Relaxation rate of a facilitated spin chain with a softened constraint

In equilibrium the sites of an infinite chain independently hold 0 or 1, with probabilities 4/5 and 1/5. Site i is redrawn at rate 1 if all of {i − 1, i + 1} are 1, and at rate 1/10 otherwise. Bound the generator's gap Δ.

All bounds are rounded outwards (lower ones down, upper ones up). The percentage width comes from the printed bounds, as does the percentage after “at least”, which is rounded down.

Minus the generator is H = Σhᵢ, where hᵢ = g(1 − average over site i), and the rate g depends on the context, which is written with a dot for that site. Comparison with independent sites gives Δ ≥ 1/10.

On 2 free sites (in parentheses) between fixed ones, the nonzero blocks of H are
0(00,01,10,11)0: [[2,−1,−1,0], [−4,5,0,−1], [−4,0,5,−1], [0,−4,−4,8]]/50, eigenvalues 0, 1/10 (×2), 1/5
0(00,01,10,11)1 (and 1 more with this spectrum): [[2,−1,−1,0], [−4,5,0,−1], [−4,0,14,−10], [0,−4,−40,44]]/50, characteristic polynomial x(10x − 1)(125x² − 150x + 16), eigenvalues 0, 1/10, (15 − √145)/25, (15 + √145)/25
1(00,01,10,11)1: [[2,−1,−1,0], [−4,14,0,−10], [−4,0,14,−10], [0,−40,−40,80]]/50, characteristic polynomial x(25x − 7)(25x² − 48x + 5), eigenvalues 0, (24 − √451)/25, 7/25, (24 + √451)/25

On 3 free sites, the slowest blocks of H are
0(000,001,010,011,100,101,110,111)0: [[3,−1,−1,0,−1,0,0,0], [−4,6,0,−1,0,−1,0,0], [−4,0,6,−1,0,0,−1,0], [0,−4,−4,9,0,0,0,−1], [−4,0,0,0,6,−1,−1,0], [0,−4,0,0,−4,18,0,−10], [0,0,−4,0,−4,0,9,−1], [0,0,0,−4,0,−40,−4,48]]/50, characteristic polynomial x(10x − 1)²(5x − 1)²(6250x³ − 9375x² + 2600x − 177), eigenvalues 0, 1/10 (×2), 0.105, 1/5 (×2), 0.232, …
0(000,001,010,011,100,101,110,111)1 (and 1 more with this spectrum): [[3,−1,−1,0,−1,0,0,0], [−4,6,0,−1,0,−1,0,0], [−4,0,15,−10,0,0,−1,0], [0,−4,−40,45,0,0,0,−1], [−4,0,0,0,6,−1,−1,0], [0,−4,0,0,−4,18,0,−10], [0,0,−4,0,−4,0,18,−10], [0,0,0,−4,0,−40,−40,84]]/50, eigenvalues 0, 1/10, 0.106, 0.126, 0.211, …

A short certificate, checked exactly, is M = 0.5{h₁,h₂} + 0.5{h₂,h₃} + {h₁,h₃} + ΣᵢΣ_P aᵢ(P) g(P) Pᵢ ≥ 0, where h = Σg(P) P, with one projector P for each context:
context | g | a₁, a₂, a₃ | g − Σa
0·0, 1·0 | 1/10 | 0, 0, 0.02 | 0.08
0·1 | 1/10 | 0.01, 0, 0.01 | 0.08
1·1 | 1 | 0.25, 0.4, 0.27 | 0.08
The anticommutators have total weight 1 at each distance up to 2, as in H², and farther terms commute and have products ≥ 0. So the translates of M add up to at most H² − 0.08H, and Δ ≥ 0.08.

Upper bounds. A test function Σₓe^(ikx)uₓ gives Δ ≤ f/S, its Dirichlet form over its variance, per site. Below, [w] is 1 where the string w occurs and 0 elsewhere. For u = [00] at k = 0, f sums probability × rate × |change|² over one direction of each move that contributes: 0(1→0)0 16/125 × 2/25 × 4; 0(1→0)1 4/125 × 2/25 × 1; 1(1→0)0 4/125 × 2/25 × 1. S is the Fourier sum of the covariances at all distances, and both come from unrounded values. The best few distinct bounds from each length of string, with k the best multiple of π/2 or π/3 for each u:
u | mean | covariance at distance 0, 1, … | k | S | f | Δ ≤
[0] | 4/5 | 4/25 | 0 | 4/25 | 68/3125 | 17/125
[00] | 16/25 | 144/625, 64/625 | 0 | 272/625 | 144/3125 | 9/85
[01] | 4/25 | 84/625, −16/625 | π | 116/625 | 84/3125 | 21/145
[000] | 64/125 | 0.250, 0.147, 0.0655 | 0 | 2112/3125 | 5984/78125 | 17/150
[001] | 16/125 | 0.112, −256/15625, −256/15625 | π/2 | 2256/15625 | 1456/78125 | 91/705
[0000] | 256/625 | 0.242, 0.160, 0.0944, 0.0419 | 0 | 0.834 | 0.101 | 0.122
[00000] | 1024/3125 | 0.220, 0.155, 0.102, 0.0604, … | 0 | 0.909 | 0.119 | 0.131
[000000] | 0.262 | 0.193, 0.141, 0.0991, 0.0655, … | 0 | 223678464/244140625 | 156708864/1220703125 | 117/835
Optimizing u on 2, 3, 7, 9 sites (2, 4, 64, 256 parameters, 0.4 s) gives Δ ≤ 0.1051, 0.10419, 0.103889, 0.103889 at k = 0.

Lower bounds. Let εₘ be the least nonzero level of m consecutive terms with the worst fixed boundary. Terms more than 1 apart commute, so their products are ≥ 0, and ‖h‖ ≤ 1. Squaring the block and adding its translates, as Knabe did, then gives Δ ≥ (mεₘ − 1)/(m − 1), which no length below makes positive. Gosset and Mozgunov's weights j(m + 1 − j) on the terms give (75/77)(ε₈ − 1/15) at m = 8. More flexibly, a semidefinite program makes Σᵢⱼhᵢhⱼ/(m − |i − j|) − γΣhᵢ/m + Y⊗1 − 1⊗Y ≥ 0 on the block, where Y acts on the excited states of m − 1 terms, within each class of strings that they connect. Over all translates Y cancels and only distant products are missing, so H² ≥ γH and Δ ≥ γ.
m | largest matrix | εₘ ≥ | that boundary | Gosset–Mozgunov | unknowns in Y | γ | seconds
2 | 4 | 1/10 | 0…0 | none | 4 | fails (≈ −0.091) | <0.01
3 | 8 | 1/10 | 0…0 | none | 24 | 0.10361 | 0.02
4 | 16 | 1/10 | 0…0 | none | 112 | 0.103856 | 0.03
5 | 32 | 1/10 | 0…0 | none | 480 | 0.103885 | 0.09
6 | 64 | 1/10 | 0…0 | none | – | not run | <0.01
7 | 128 | 0.099999 | 0…0 | 0.0166 | – | not run | 0.03
8 | 256 | 0.099999 | 0…0 | 0.0324 | – | not run | 0.1

What mattered at m = 5. Each version of that inequality is limited by a worst block state (uncertified), whose products at distance 0, 1, … add up to about the best γ, in units of its energy. With Y = 0 it has 50, ≈0, ≈0, ≈0, 50% of its energy on successive terms (averaged over degenerate states), whereas Y forces equal shares.
version | % of its energy in the leading contexts | products by distance | γ
Y = 0 | 0·0: 80, 0·1: 10, 1·0: 10 | 0.1000, ≈0, ≈0, ≈0, ≈0 | 0.0999
no products beyond distance 1 | 0·0: 46, 1·1: 22, 0·1: 16, 1·0: 16 | 0.2987, −0.2098 | 0.0889
full | 0·0: 79, 0·1: 10, 1·0: 10, 1·1: 1 | 0.105, −0.002, 0.001, 0.0001, ≈0 | 0.103885

So 0.103885 ≤ Δ ≤ 0.103889, a width of 0.0039% of the upper bound. The level ε₈ ≤ 0.100001, with 50, ≈0, ≈0, ≈0, ≈0, ≈0, ≈0, 50% of its energy on successive terms (averaged over its degenerate states), lies at least 3.7% below Δ: the ends put it inside the bulk gap.